Bounds from concavity in the Hubbard model on the honeycomb bilayer at n = 5/8

Spin-½ electrons move on an infinite two-dimensional lattice with sites A, B, C and D in each cell. Each cell's bonds, with the far end's cell offset in brackets, are of two types:
  α: A–B, C–D, B–A(1,0), D–C(1,0), B–A(0,1), D–C(0,1), with t = 1
  β (between the layers): A–C, B–D, with t = 0.7
Each site has four bonds.

  H = −Σ_bonds t T_ij + Σ_sites U d_i,

with T_ij = Σ_σ (c†_iσ c_jσ + h.c.), n_i = n_i↑ + n_i↓ and d_i = n_i↑ n_i↓. Here U = 4. There are n = 5/8 electrons per site, or 5/2 per cell, and e is the ground-state energy per site. Let x = 0.7 be the hopping on the β bonds. What do energy bounds at other values of x prove about w = ⟨∂H/∂x⟩ per site, in any ground state at x = 0.7?

Bounds on e and w are rounded outwards (lower ones down, upper ones up). Gaps come from the printed numbers.

Here w = −0.5⟨T_ij on β bonds⟩, averaged over equivalent terms. The ground state at x = 0.7 is a trial state at any other x, so e(x) ≤ e(0.7) + (x − 0.7)w. A lower bound at a larger x therefore limits w from below, and one at a smaller x from above.

Lower bounds come from Anderson's argument. In a symmetry-averaged state equivalent terms have equal means, so one cell of H − μ Σ n_i has the same mean as any cluster operator h with the same total coefficient for each type of term. That mean is at least the lowest level of h over all particle numbers. All sites are equivalent. The coefficients are optimized on the sites A00 B00 D00 A01, and then on A00 B00 C00 D00 A01 C01 A10 C10, there with T_ij and S_i·S_j allowed on further pairs (S_i the spin at i), in 3 s a point. Sites are named by position, so B10 is site B of cell (1,0). Upper bounds are from mean-field states or strips in matrix-product states of bond dimension up to 64. The gap between the two is given relative to the energy that the upper bound gains over uncorrelated sites, filled at random so as to minimize just the on-site terms. These have energy 0.

At x = 0.7, with sites numbered from 1 as listed, the coefficients on four sites, at μ = −0.26, round to
  h = −6(T_12 + T_24)/2 − 1.4 T_23 + 5.7(d_1 + d_4)/2 + 10.31 d_2 − 0.01 d_3 − 0.32(n_1 + n_4)/2 + 1.41 n_2 − 0.05 n_3.
With 0, 1, 2, … electrons the lowest levels are about 0.00, −3.90, −6.443, −6.447, −6.455, −5.58, −3.28, 4.55, 18.08. The proved minimum gives e ≥ [−6.4548 − 0.26 × 2.5]/4 ≥ −1.777. A separate certificate, not shown, has less rounded coefficients, and its own minimum over all particle numbers gives −1.774.

At x = 1.4, the coefficients on four sites, at μ = −0.11, round to
  h = −6(T_12 + T_24)/2 − 2.8 T_23 + 4.27(d_1 + d_4)/2 + 10.13 d_2 + 1.6 d_3 − 0.85(n_1 + n_4)/2 + 1.56 n_2 − 0.27 n_3.
The levels are about 0.00, −4.58, −7.934, −7.937, −7.80, −6.53, −5.04, 3.07, 16.88. The proved minimum gives e ≥ [−7.9371 − 0.11 × 2.5]/4 ≥ −2.054. A separate certificate with less rounded coefficients gives −2.053.

The table's other lower bounds, including all those on 8 sites, come from separate certificates that are not shown. Unless stated otherwise, what follows uses the better lower bound in each row.
x | lower bound, 4 sites | lower bound, 8 sites | upper bound | gap
0 | −1.587 | −1.332 | – | –
0.175 | −1.628 | −1.339 | – | –
0.35 | −1.672 | −1.357 | −0.906 | 50%
0.525 | −1.721 | −1.378 | – | –
0.7 | −1.774 | −1.400 | −0.989 | 42%
1.05 | −1.897 | −1.446 | – | –
1.4 | −2.053 | −1.522 | −1.248 | 22%
2.1 | −2.452 | −1.857 | – | –
2.8 | −2.879 | −2.278 | – | –

The chords from x = 0.7 are:
  to 0: w ≤ (−0.989 + 1.332)/0.7 ≤ 0.490
  to 0.175: w ≤ (−0.989 + 1.339)/0.525 ≤ 0.667
  to 0.35: w ≤ (−0.989 + 1.357)/0.35 ≤ 1.052
  to 0.525: w ≤ (−0.989 + 1.378)/0.175 ≤ 2.223
  to 1.05: w ≥ (−1.446 + 0.989)/0.35 ≥ −1.306
  to 1.4: w ≥ (−1.522 + 0.989)/0.7 ≥ −0.762
  to 2.1: w ≥ (−1.857 + 0.989)/1.4 ≥ −0.620
  to 2.8: w ≥ (−2.278 + 0.989)/2.1 ≥ −0.614
So −0.614 ≤ w ≤ 0.490, from x = 2.8 and 0. The trial state has −0.311 (uncertified). With four sites the range is −0.900 to 0.855. The short chord to 1.05 is not the best, and over so small a step the gap 0.411 amounts to 1.2 in w.

At x = 0.35 the best chords go to 2.1 and 0: w ≥ (−1.857 + 0.906)/1.75 ≥ −0.544 and w ≤ (−0.906 + 1.332)/0.35 ≤ 1.218, against −0.161 in the trial state.
At x = 1.4 the best chords go to 2.8 and 0: w ≥ (−2.278 + 1.248)/1.4 ≥ −0.736 and w ≤ (−1.248 + 1.332)/1.4 ≤ 0.060, against −0.423 in the trial state.
These two ranges overlap, so they do not prove that w changes at all. Concavity also fills in the table: e(0.875) is at least the average of −1.400 and −1.446, so at least −1.423, and at most −0.989 + 0.175 × (0.490) ≤ −0.903.